Stretching zero-point energy of bromofluoromethane

Consider the 4 bonds of bromofluoromethane (SMILES FCBr), leaving out all other motion: 1 is C–Br (1.962 Å, a = 1.57 Å⁻¹); 2 is C–F (1.349 Å, a = 2.1 Å⁻¹); 3 and 4 are C–H (1.099 Å, a = 1.96 Å⁻¹). With Δrᵢ a bond's extension and aᵢ its Morse parameter, let xᵢ = aᵢΔrᵢ ∈ ℝ, pᵢ = −i∂/∂xᵢ and yᵢ = 1 − exp(−xᵢ). Wilson's kinetic matrix and B3LYP/def2-SVP force constants, rounded and without couplings under 0.4%, give symmetric matrices g and f. In cm⁻¹, H = p·gp + y·fy, with

p·gp = 3.99p₁² + 10.1p₂² + 69.7(p₃² + p₄²) − 3.3p₁p₂ − 2.4(p₁p₃ + p₁p₄) − 4(p₂p₃ + p₂p₄ + p₃p₄),
y·fy = 26000y₁² + 36300y₂² + 35300(y₃² + y₄²) + 8900y₁y₂ + 750(y₁y₃ + y₁y₄) + 2600(y₂y₃ + y₂y₄) + 300y₃y₄.

Bound its lowest eigenvalue E. All claims are about this model, not about experiment.

Bounds, including any figure marked "at least", are rounded outwards (lower ones down, upper ones up); within lower bounds, ε and d·η/2 are rounded up, and the bonds' energies down, while the full N is shrunk slightly. The percentages below come from the printed numbers.

Uncoupled, each bond would be a Morse oscillator with energy √(gᵢᵢfᵢᵢ) − gᵢᵢ/4, in all 321.089 + 602.975 + 2·1551.144 = 4026.352. Since |2gᵢⱼpᵢpⱼ| ≤ ε(gᵢᵢpᵢ² + gⱼⱼpⱼ²) for ε = |gᵢⱼ|/√(gᵢᵢgⱼⱼ), and likewise for f, paying for the cross terms leaves the shares (0.596, 0.588, 0.823, 0.823) of the gᵢᵢ and (0.829, 0.781, 0.945, 0.945) of the fᵢᵢ. So E ≥ 225.8 + 408.84 + 2·1368.96 = 3372.56, and with one quantum in bond 1 the next level is at least 3820.6.

Completing a square with any vector field F(x) gives p·gp ≥ div F − F·g⁻¹F. Take F = N(y − η) for a matrix N with diagonal d, so that div F = Σdᵢ(1 − yᵢ), and put η = f⁻¹d/2. What remains is a quadratic form, and

E ≥ tr N − d·η/2 whenever f − Nᵀg⁻¹N ⪰ 0.

For N = diag(237.9, 513.1, 1488.3, 1488.3) that matrix has the pivots 10500, 7620, 2130, 9.31, and E ≥ 3727.6 − 32.62. The choice N = √(gf) makes the matrix vanish. Its trace is half the sum of the harmonic frequencies 616.1, 1191.2, 3094.4, 3175.1, which before their rounding is at least 4038.384. It has d = (308.42, 595.26, 1567.35, 1567.35) and η = (0.00425, 0.00611, 0.0218, 0.0218), whose unrounded values give d·η/2 ≤ 36.703. A rounded version that passes the test exactly is N = [308.41, −49.84, −24.01, −24.01; 0.12, 595.25, −27.25, −27.25; −7.93, 4.52, 1567.32, −20.18; −7.93, 4.52, −20.18, 1567.32], which gives 4001.59.

From above, take the product of exp(−bᵢ(1 − mᵢ)xᵢ + bᵢyᵢ), with b = (80.72, 59.95, 22.5, 22.5) and means ⟨y⟩ = m = (0.0045, 0.00622, 0.0218, 0.0218). Its energy is 1995.24 (kinetic) + 1995.88 (variances) + 36.73 (m·fm). Ritz's method multiplies it by polynomials in y. Each distance below is to the best opposite bound, 4001.681 or 4001.763, relative to the anharmonic correction 36.703.

method | bound | distance | time
N diagonal | ≥ 3694.98 | 836% | 40 ms
N full (16 entries) | ≥ 4001.681 | 0.22% | 6 ms
degree 0 (1 function) | ≤ 4027.9 | 71% | 40 ms
degree 2 (15 functions) | ≤ 4002.64 | 2.6% | 30 ms
degree 4 (70 functions) | ≤ 4001.80 | 0.32% | 40 ms
degree 6 (210 functions) | ≤ 4001.764 | 0.23% | 50 ms
degree 8 (495 functions) | ≤ 4001.763 | 0.22% | 60 ms

Temple's inequality cannot start, since 3820.6 is 181 below the trial energy. So 4001.681 ≤ E ≤ 4001.763 for bromofluoromethane, and the uncoupled value is too high by at least 24.

Forcing some entries of N to zero, and maximizing its trace again, shows what the 4 kinds of pair with the largest |NᵢⱼNⱼᵢ| are worth; the loss is the fall in the lower bound. Couplings are relative to the geometric mean of the diagonal, and the correlation of the y's is the Ritz state's.

pairs | bonds | in g | in f | correlation | loss
(3,4) | C–H, C–H | −0.029 | 0.004 | −0.016 | 39
(1,3) (1,4) | C–Br, C–H | −0.072 | 0.012 | −0.030 | 61
(2,3) (2,4) | C–F, C–H | −0.075 | 0.036 | −0.050 | 51
(1,2) | C–Br, C–F | −0.260 | 0.145 | −0.196 | 59

For other masses, recalculate the full N, and the Ritz value at degree 8 with b and m adapted to the new g. A deuteron on bond 3 makes g₃₃ = 37.6 and 3590.667 ≤ E ≤ 3590.757.

Gaps and ratios use the printed bounds unless stated. Intermediate decimals and uncertified values are each rounded from full precision. The final lower bound is that of the full N, kept to eight decimals. The rounded N that is printed proves less.